Two qubits with XX coupling, and one mode with anisotropic coupling

With Pauli matrices X, Y, Z and an untruncated oscillator a, in units of a's quantum,
H = Z₁ + Z₂ − 0.25X₁X₂ + a†a + [(X₁ + X₂ − 0.5i(Y₁ + Y₂))a† + h.c.].
Bound the ground energy E from below, by sums of squares and by constraints on the ground state's moments.

Bounds are rounded outwards (lower ones down, upper ones up). Gaps and percentages come from the printed numbers, unless stated otherwise.

H is real and commutes with Z₁Z₂(−1)^(a†a) and the relabelling (2 → 1, 1 → 2). A Ritz state with up to 20 quanta gives E ≤ −4.50525, which is S ≈ 2.49 below the uncoupled level at −2.016. Dropping the square A†A with A = X₁ + X₂ − 0.5i(Y₁ + Y₂) + a leaves −2.5 − 2.25X₁X₂ − 0.5Y₁Y₂, so E ≥ −5.2500, a gap of 0.30 S.

Any other squares A†A may be dropped too, if what remains acts on the qubits alone. Letting A combine a, a† and qubit operators of the same symmetry gives −4.6449, closing 81% of that gap. Further terms in A, the best pair first, with the runners-up in brackets:
Z₁Z₂a and Z₁Z₂a†: −4.5172, 98% closed (in their place, the pair with Y₁Y₂a would reach about −4.5233 and that with X₁X₂a −4.6301).

Rounded, such a certificate is H = R + Σ Qᵢⱼvᵢ†vⱼ, with Q positive semidefinite and given by its lower triangle:
v = (X₁ + X₂, i(Y₁ + Y₂), X₁Z₂ + Z₁X₂, i(Y₁Z₂ + Z₁Y₂), a, a†, Z₁Z₂a, Z₁Z₂a†),
Q = [0.515; −0.19, 0.317; 0.06, −0.282, 0.317; −0.021, 0.06, −0.19, 0.515; 0.498, −0.19, 0.06, −0.002, 0.484; 0.002, 0.06, −0.06, −0.002, 0, 0.016; −0.002, 0.06, −0.19, 0.498, 0.015, 0, 0.484; −0.002, −0.06, 0.06, 0.002, 0, −0.015, 0, 0.016].
Expanding reproduces H's terms with oscillators, here up to adjoints and relabelling:
X₁a: 0.498 + 0.002 + 0.498 + 0.002 = 1
iY₁a: 0.19 + 0.06 + 0.19 + 0.06 = 0.5
a†a: 0.484 + 0.016 + 0.484 + 0.016 = 1
X₁Z₂a: 0.06 − 0.06 + 0.06 − 0.06 = 0
iY₁Z₂a: 0.002 − 0.002 + 0.002 − 0.002 = 0
Z₁Z₂a†a: 2·0.015 − 2·0.015 = 0
What remains is R = −3.36 − 1.182(X₁X₂ + Z₁Z₂) − 1.184Y₁Y₂, whose lowest eigenvalue gives E ≥ −4.544. This short version closes 95% of the first gap.

Allowing every A that is linear in the oscillator is the same as minimizing ⟨H⟩ over moments of degree 2 with all ⟨A†A⟩ ≥ 0, and gives −4.5172. An eigenstate also has ⟨[H, O]⟩ = 0, which that optimum violates. Of the most violated cases, these four gain most, with shares from unrounded bounds:
[H, X₁a] = −1 − 0.5Z₁ − X₁X₂ + 0.5iX₁Y₂ − X₁a + 2iY₁a + Z₁a² − Z₁a†a has the mean 0.085. Imposed alone, it closes 28% of what is left.
[H, X₁Z₂a] = −Z₂ + 0.5(X₁X₂ − Z₁Z₂) − iX₁Y₂ + 0.5iY₂a − X₁Z₂a + 2iY₁Z₂a − X₁X₂a² + X₁X₂a†a + Z₁Z₂a² − Z₁Z₂a†a − 2i(X₁Y₂a² + X₁Y₂a†a) has the mean −0.027. Imposed alone, it closes 1.4% of what is left.
[H, iY₁Z₂a] = −0.5Z₂ + 0.5iY₁X₂ + Y₁Y₂ − Z₁Z₂ + 2X₁Z₂a − iY₁Z₂a − i(Y₁X₂a² − Y₁X₂a†a) + 2(Y₁Y₂a² + Y₁Y₂a†a − Z₁Z₂a² − Z₁Z₂a†a) has the mean 0.085. Imposed alone, it closes under 1% of what is left.
[H, iY₁a] = −0.5 − Z₁ − iY₁X₂ − 0.5Y₁Y₂ + 2X₁a − iY₁a + 0.5Z₁X₂a − 2(Z₁a² + Z₁a†a) has the mean −0.027. Imposed alone, it closes under 1% of what is left.
A ground state has ⟨O†[H, O]⟩ ≥ 0 as well, since O cannot lower its energy. One case limits the fourth moment:
O = a²: ⟨2(X₁a†²a + X₂a†²a) − i(Y₁a†²a + Y₂a†²a) + 2a†²a²⟩ ≤ 0.

In the table O runs over the products whose commutator fits the degree, and ⟨Oᵢ†[H, Oⱼ]⟩ is a positive matrix.
constraints | moments | lower bound | gap/S | time
degree 2: squares | 19 | −4.5172 | 0.0048 | 10 ms
and [H, O] | 19 | −4.5095 | 0.0017 | 20 ms
and O†[H, O] | 19 | −4.5095 | 0.0017 | 40 ms
degree 4: squares alone | 44 | −4.5172 | 0.0048 | 40 ms
and O†[H, O] for O = a² | 44 | −4.50597 | 2.9e-4 | 30 ms
and [H, O] | 44 | −4.50585 | 2.4e-4 | 30 ms
and O†[H, O] | 44 | −4.50548* | 9.2e-5 | 80 ms
*Proved, but the solver was too inaccurate to tell whether these constraints give more.
Squares of degree 4 alone gain nothing, as their quartic terms cannot cancel. The solver's residuals are bounded with the ground state's ‖aᵏψ‖ ≤ 3ᵏ, which follows from taking those powers for O. Maximizing ⟨H⟩ under the last row's constraints gives E ≤ −4.50445 with no trial state.

With ⟨H⟩ held below the Ritz bound, the sixth row encloses these moments of the equal mixture of ground states:
moment | first row's optimum (uncertified) | proved
⟨Z₁⟩ | −0.221 | [−0.220, −0.216]
⟨X₁X₂⟩ | 0.942 | [0.945, 0.947]
⟨X₁a⟩ | −1.880 | [−1.887, −1.880]
⟨iY₁a⟩ | −0.048 | [−0.044, −0.038]
⟨a²⟩ | 3.711 | [3.71, 3.74]
⟨a†a⟩ | 3.777 | [3.77, 3.80]